Ising model on the fcc lattice, with J₁, J₂, J₅ and J₆

The infinite fcc lattice consists of the integer points (x, y, z) with x + y + z even, with metric R² = x² + y² + z². Each site has a spin σ = ±1, and H = Σ J σᵢσⱼ, counting each pair once, with couplings labelled by symmetry class.

class | R² | example | pairs per site
1 | 2 | (0,0,0) to (1,1,0) | 6
2 | 4 | (0,0,0) to (2,0,0) | 3
5 | 10 | (0,0,0) to (3,1,0) | 12
6 | 12 | (0,0,0) to (2,2,2) | 4

Bound the ground-state energy per site, E₀, for (J₁, J₂, J₅, J₆) = (3, −3, 1, 1), (3, 2, −1, 1), (−3, 1, 1, 1) and (8, 4, 1, −2).

With spatial averages C = ⟨σᵢσⱼ⟩, the energy per site is E = 6J₁C₁ + 3J₂C₂ + 12J₅C₅ + 4J₆C₆. An inequality that holds in every state of a small cluster can be averaged over all the cluster's symmetry images. That makes it a linear constraint on these moments in any configuration, periodic or not. Below, a, b, c, … are the values on a cluster's sites, in order, and brackets give the classes of their pairs. Each step adds a constraint that the last optimum violates, and minimizes E again. The steps were picked from a wider search, with the final certificate known.

For (3, −3, 1, 1), E = 18C₁ − 9C₂ + 12C₅ + 4C₆. Term by term, E ≥ −43 at the moments (C₁, C₂, C₅, C₆) = (−1, 1, −1, −1).
On the triangle a (0,0,0), b (3,1,0), c (0,1,1) [ac in class 1; ab, bc in 5], ⟨(a+b+c)²⟩ = 3 + 2C₁ + 4C₅ ≥ 1, as the sum is odd, so L₁ = 1 + C₁ + 2C₅ ≥ 0. It was −2 at the last optimum; now linear programming gives E ≥ −31 at (−1, 1, 0, −1).
On the equilateral triangle a (0,0,0), b (1,1,0), c (1,0,1) [all pairs in class 1], (a+b+c)² ≥ 1 gives L₂ = 1 + 3C₁ ≥ 0. It was −2; now E ≥ −23 at (−1/3, 1, −1/3, −1).
On the tetrahedron a (2,2,0), b (2,0,0), c (0,0,0), d (0,0,2) [ab, bc, cd in 2; da in 6], one of a = b, b = c, c = d, d ≠ a must fail. Their failure rates obey 3(1 − C₂)/2 + (1 + C₆)/2 ≥ 1, or L₃ = 2 − 3C₂ + C₆ ≥ 0. It was −2; now E ≥ −17 at (−1/3, 1/3, −1/3, −1).
The certificate is E + 17 = 6L₁ + 4L₂ + 3L₃ + (1 + C₆), in which no term is negative. From above, a search of periodic cells suggests σ = −1 only where 2x + z ≡ 0, 1 mod 4 (4-site cell, chalcopyrite-like order). Per cell 16 of 24, 4 of 12, 32 of 48 and 16 of 16 pairs are antiparallel, which matches the optimum, so E₀ = −17.
Relative to the ordering energy (a uniformly random configuration’s energy minus this one’s), 17, the gap went 153%, 82%, 35%, 0, and dropping one constraint reopens it to 47% (L₁), 47% (L₂) or 35% (L₃). For general couplings the multipliers are 6J₅ on L₁, 2J₁ − 2J₅ on L₂, −J₂ on L₃ and J₂ + 4J₆ on (1 + C₆). Varying J₅ alone, the proof holds for 0 ≤ J₅ ≤ 3.

For (3, 2, −1, 1), E = 18C₁ + 6C₂ − 12C₅ + 4C₆. With L₁ to L₃, E ≥ −28 at (−1/3, −1, 1, −1).
On (0,0,0), (3,1,0), (0,2,0) [ac in 2; ab, bc in 5], (a−b+c)² ≥ 1 gives L₄ = 1 + C₂ − 2C₅ ≥ 0. It was −2; now E ≥ −16 at (−1/3, −1, 0, −1).
On (0,0,0), (2,0,0), (1,1,0) [ac, bc in 1; ab in 2], (a+b+c)² ≥ 1 gives L₅ = 1 + 2C₁ + C₂ ≥ 0. It was −2/3, but (−1/3, −1/3, 1/3, −1) still reaches −16.
On the tetrahedron a (1,1,0), b (−2,0,0), c (0,2,2), d (2,0,0) [da in 1; ab in 5; bc, cd in 6], one of a = b, b ≠ c, c ≠ d, d ≠ a must fail. Their failure rates obey (1 − C₅)/2 + 2(1 + C₆)/2 + (1 + C₁)/2 ≥ 1, or L₆ = 2 + C₁ − C₅ + 2C₆ ≥ 0. It was −2/3; now E ≥ −44/3 at (−1/3, −1/3, 1/3, −2/3).
On a (1,−1,0), b (0,0,0), c (2,0,0), d (1,1,0), e (1,0,1) [ab, ac, ae, bd, be, cd, ce, de in 1; ad, bc in 2], ⟨(a+b+c+d+e)²⟩ = 5 + 16C₁ + 4C₂ ≥ 1, so L₇ = 1 + 4C₁ + C₂ ≥ 0. It was −2/3; now E ≥ −14 at (−1/3, 1/3, 2/3, −1/2).
On the sites of L₁, (a−b+c)² ≥ 1 gives L₈ = 1 + C₁ − 2C₅ ≥ 0. It was −2/3; now E ≥ −62/5 at (−1/5, −1/5, 2/5, −7/10).
On a (2,0,0), b (0,2,0), c (0,−1,1), d (−1,0,1), e (2,1,1), f (1,2,1), g (2,0,2), k (0,2,2) [ae, bf, cd, ef, eg, fk in 1; ag, bk in 2; ac, af, bd, be, cg, dk, ek, fg in a further class 3, with R² = 6; ab, ce, df, gk in a further class 4, with R² = 8; ad, bc, cf, ck, de, dg in 5; ak, bg in 6], ⟨(a+b−c−d+e+f+g+k)²⟩ = 8 + 12C₁ + 4C₂ − 12C₅ + 4C₆, so L₉ = 2 + 3C₁ + C₂ − 3C₅ + C₆ ≥ 0. It was −7/10; now E ≥ −10 at (0, −1, 0, −1).
The certificate is E + 10 = (5/7)L₄ + (2/7)L₆ + (13/7)L₇ + (24/7)L₉. Take σ = −1 only where x + y − z ≡ 0 mod 4 (2-site cell, L1₁ order). Per cell 6 of 12, 6 of 6, 12 of 24 and 8 of 8 pairs are antiparallel, which matches the optimum, so E₀ = −10.
Relative to the ordering energy, 10, the gap went 180%, 60%, 60%, 47%, 40%, 24%, 0, and dropping one constraint reopens it to 6.7% (L₇) or 24% (L₉). Dropping just L₄ or L₆ costs nothing. The simpler choice of σ = +1 everywhere has moments (1, 1, 1, 1), so the certificate's nonzero terms are L₆ = 4, L₇ = 6 and L₉ = 4, and it lies (2/7)·4 + (13/7)·6 + (24/7)·4 = 26 above the lower bound.

For (−3, 1, 1, 1), E = −18C₁ + 3C₂ + 12C₅ + 4C₆. With L₁ to L₉, E ≥ −37 at (1, −1, −1, −1).
On the sites of L₅, (a+b−c)² ≥ 1 gives L₁₀ = 1 − 2C₁ + C₂ ≥ 0. It was −2; now E ≥ −25 at (2/3, 1/3, −5/6, −1).
On (−2,0,0), (0,0,0), (1,1,0) [bc in 1; ab in 2; ac in 5], (a−b+c)² ≥ 1 gives L₁₁ = 1 − C₁ − C₂ + C₅ ≥ 0. It was −5/6; now E ≥ −145/7 at (3/7, −1/7, −5/7, −1).
On the sites of L₄, (a+b+c)² ≥ 1 gives L₁₂ = 1 + C₂ + 2C₅ ≥ 0. It was −4/7; now E ≥ −19 at (1/2, 0, −1/2, −1).
On the tetrahedron a (2,2,0), b (1,1,0), c (1,0,1), d (0,0,2) [ab, bc, cd in 1; da in 6], one of a = b, b = c, c = d, d ≠ a must fail. Their failure rates obey 3(1 − C₁)/2 + (1 + C₆)/2 ≥ 1, or L₁₃ = 2 − 3C₁ + C₆ ≥ 0. It was −1/2; now E ≥ −17 at (1/2, 0, −1/2, −1/2).
On a (0,1,−1), b (2,1,−1), c (−1,1,0), d (1,1,0), e (3,1,0), f (0,2,0), g (2,2,0), k (0,−1,1), l (2,−1,1), m (−1,0,1), o (1,0,1), p (3,0,1), r (0,0,2), s (2,0,2), add these lines, whose means follow the arrows:
  −(ac + be + cf + eg + km + lp + mr + ps) − 2(ad + bd + df + dg + ko + lo + or + os) − 8do → −32C₁
  2(ar + bs + fk + gl) + ae + bc + cg + ef + kp + lm + ms + pr → 16C₅
  2(al + bk + fs + gr) → 8C₆
Over 2¹⁴ states the least sum is −24, so L₁₄ = 3 − 4C₁ + 2C₅ + C₆ ≥ 0. It was −1/2; now E ≥ −15 at (1/2, 0, −1/2, 0).
The certificate is E + 15 = L₁₀ + 2L₁₂ + 4L₁₄. Take σ = −1 only where x + y − z ≡ 0, 2 mod 8 (4-site cell). Per cell 6 of 24, 6 of 12, 36 of 48 and 8 of 16 pairs are antiparallel, which matches the optimum, so E₀ = −15.
Relative to the ordering energy, 15, the gap went 147%, 67%, 38%, 27%, 13%, 0, and dropping one constraint reopens it to 13% (L₁₀), 11% (L₁₂) or 13% (L₁₄). For general couplings the multipliers are (3J₂ − 9J₁ − 6J₅ − 20J₆)/4 on L₁₀, (6J₅ − 3J₁ − 3J₂ − 12J₆)/2 on L₁₁, (3J₁ + 3J₂ + 18J₅ − 4J₆)/4 on L₁₂ and 4J₆ on L₁₄. Varying J₆ alone, the proof holds for 0 ≤ J₆ ≤ 1.

For (8, 4, 1, −2), E = 48C₁ + 12C₂ + 12C₅ − 8C₆. With L₁ to L₁₄, E ≥ −124/5 at (−1/5, −1/5, −2/5, 1).
On (0,0,0), (3,1,0), (1,−1,2) [ac in 3; ab in 5; bc in 6], (a+b−c)² ≥ 1 gives 1 + C₅ − C₆ − C₃ ≥ 0. On a (0,0,0), b (2,0,0), c (−1,1,0), d (1,1,0), e (−1,0,1), f (1,0,1), g (0,1,1) [ac, ad, ae, af, ag, bd, bf, ce, cg, df, dg, eg, fg in 1; ab, cd, ef in 2; bg, cf, de in 3; bc, be in 5], ⟨(a+b+c+d+e+f+g)²⟩ = 7 + 26C₁ + 6C₂ + 4C₅ + 6C₃ ≥ 1, so 3 + 13C₁ + 3C₂ + 2C₅ + 3C₃ ≥ 0. Adding these two with weights 3 and 1 cancels C₃ and leaves L₁₅ = 6 + 13C₁ + 3C₂ + 5C₅ − 3C₆ ≥ 0. It was −11/5; now E ≥ −20 at (0, −1, 0, 1).
On a (0,1,−1), b (2,1,−1), c (0,0,0), d (2,0,0), e (−1,1,0), f (1,1,0), g (3,1,0), k (0,2,0), l (2,2,0), m (0,−1,1), o (2,−1,1), p (−1,0,1), r (1,0,1), s (3,0,1), t (0,1,1), u (2,1,1), v (0,0,2), w (2,0,2), add:
  8(ac + af + ak + bd + bf + bl + cm + ct + do + du + fk + fl + kt + lu + mr + mv + or + ow + rv + rw + tv + uw) + 7(ae + bg + ek + gl + mp + os + pv + sw) + 4(cf + cr + df + dr + ft + fu + rt + ru) + 2(ce + cp + dg + ds + et + gu + pt + su) → 280C₁
  8(ab + at + bu + ck + cv + dl + dw + ef + fg + kl + mo + mt + ou + pr + rs + vw) → 128C₂
  9(ag + be + el + gk + ms + op + pw + sv) + 8(av + bw + km + lo) + 6(cg + cs + de + dp + eu + gt + pu + st) → 152C₅
  −8(ao + bm + kw + lv) → −32C₆
Over 2¹⁸ states the least sum is −112, so L₁₆ = 14 + 35C₁ + 16C₂ + 19C₅ − 4C₆ ≥ 0. It was −6; now E ≥ −802/41 at (−15/82, −11/41, 3/82, 1).
On a (0,0,0), b (2,0,0), c (1,1,0), d (0,2,0), e (2,2,0), f (1,0,1), g (0,1,1), k (2,1,1), l (1,2,1), m (0,0,2), o (2,0,2), p (1,1,2), r (0,2,2), s (2,2,2), add:
  13(cf + cg + ck + cl + fg + fk + fp + gl + gp + kl + kp + lp) + 6(ac + af + ag + bc + bf + bk + cd + ce + dg + dl + ek + el + fm + fo + gm + gr + ko + ks + lr + ls + mp + op + pr + ps) → 300C₁
  8(cp + fl + gk) + 2(ab + ad + am + be + bo + de + dr + es + mo + mr + os + rs) → 48C₂
  −6(as + br + do + em) → −24C₆
Over 2¹⁴ states the least sum is −76, so L₁₇ = 19 + 75C₁ + 12C₂ − 6C₆ ≥ 0. It was −323/82; now E ≥ −15920/863 at (−383/2589, −137/863, −311/2589, 1).
On the sites of L₁₇, add:
  4(cf + cg + ck + cl + fg + fk + fp + gl + gp + kl + kp + lp) + 3(ac + af + ag + bc + bf + bk + cd + ce + dg + dl + ek + el + fm + fo + gm + gr + ko + ks + lr + ls + mp + op + pr + ps) → 120C₁
  4(cp + fl + gk) + ab + ad + am + be + bo + de + dr + es + mo + mr + os + rs → 24C₂
  −8(as + br + do + em) → −32C₆
Over 2¹⁴ states the least sum is −48, so L₁₈ = 6 + 15C₁ + 3C₂ − 4C₆ ≥ 0. It was −600/863; now E ≥ −10480/577 at (−337/1731, 17/577, −409/1731, 457/577).
The certificate is E + 10480/577 = (792/577)L₁₅ + (156/577)L₁₆ + (112/577)L₁₇ + (236/577)L₁₈. Take σ = −1 only where y ≡ 0 mod 2 (2-site cell, L1₀ order). Per cell 8 of 12, 0 of 6, 16 of 24 and 0 of 8 pairs are antiparallel, and the moments are (−1/3, 1, −1/3, 1), so −10480/577 ≤ E₀ ≤ −16. The gap, (156/577)·8 = 1248/577, comes from L₁₆ = 8. The search did not close it.
Relative to the ordering energy, 16, the gap went 55%, 25%, 22%, 15%, 14%, and dropping one constraint widens it to 19% (L₁₅), 22% (L₁₆), 18% (L₁₇) or 15% (L₁₈). The simpler choice of σ = +1 everywhere has moments (1, 1, 1, 1), so the certificate's nonzero terms are L₁₅ = 24, L₁₆ = 80, L₁₇ = 100 and L₁₈ = 20, and it lies (792/577)·24 + (156/577)·80 + (112/577)·100 + (236/577)·20 = 47408/577 above the lower bound.

The searches whose results were kept took 3 s.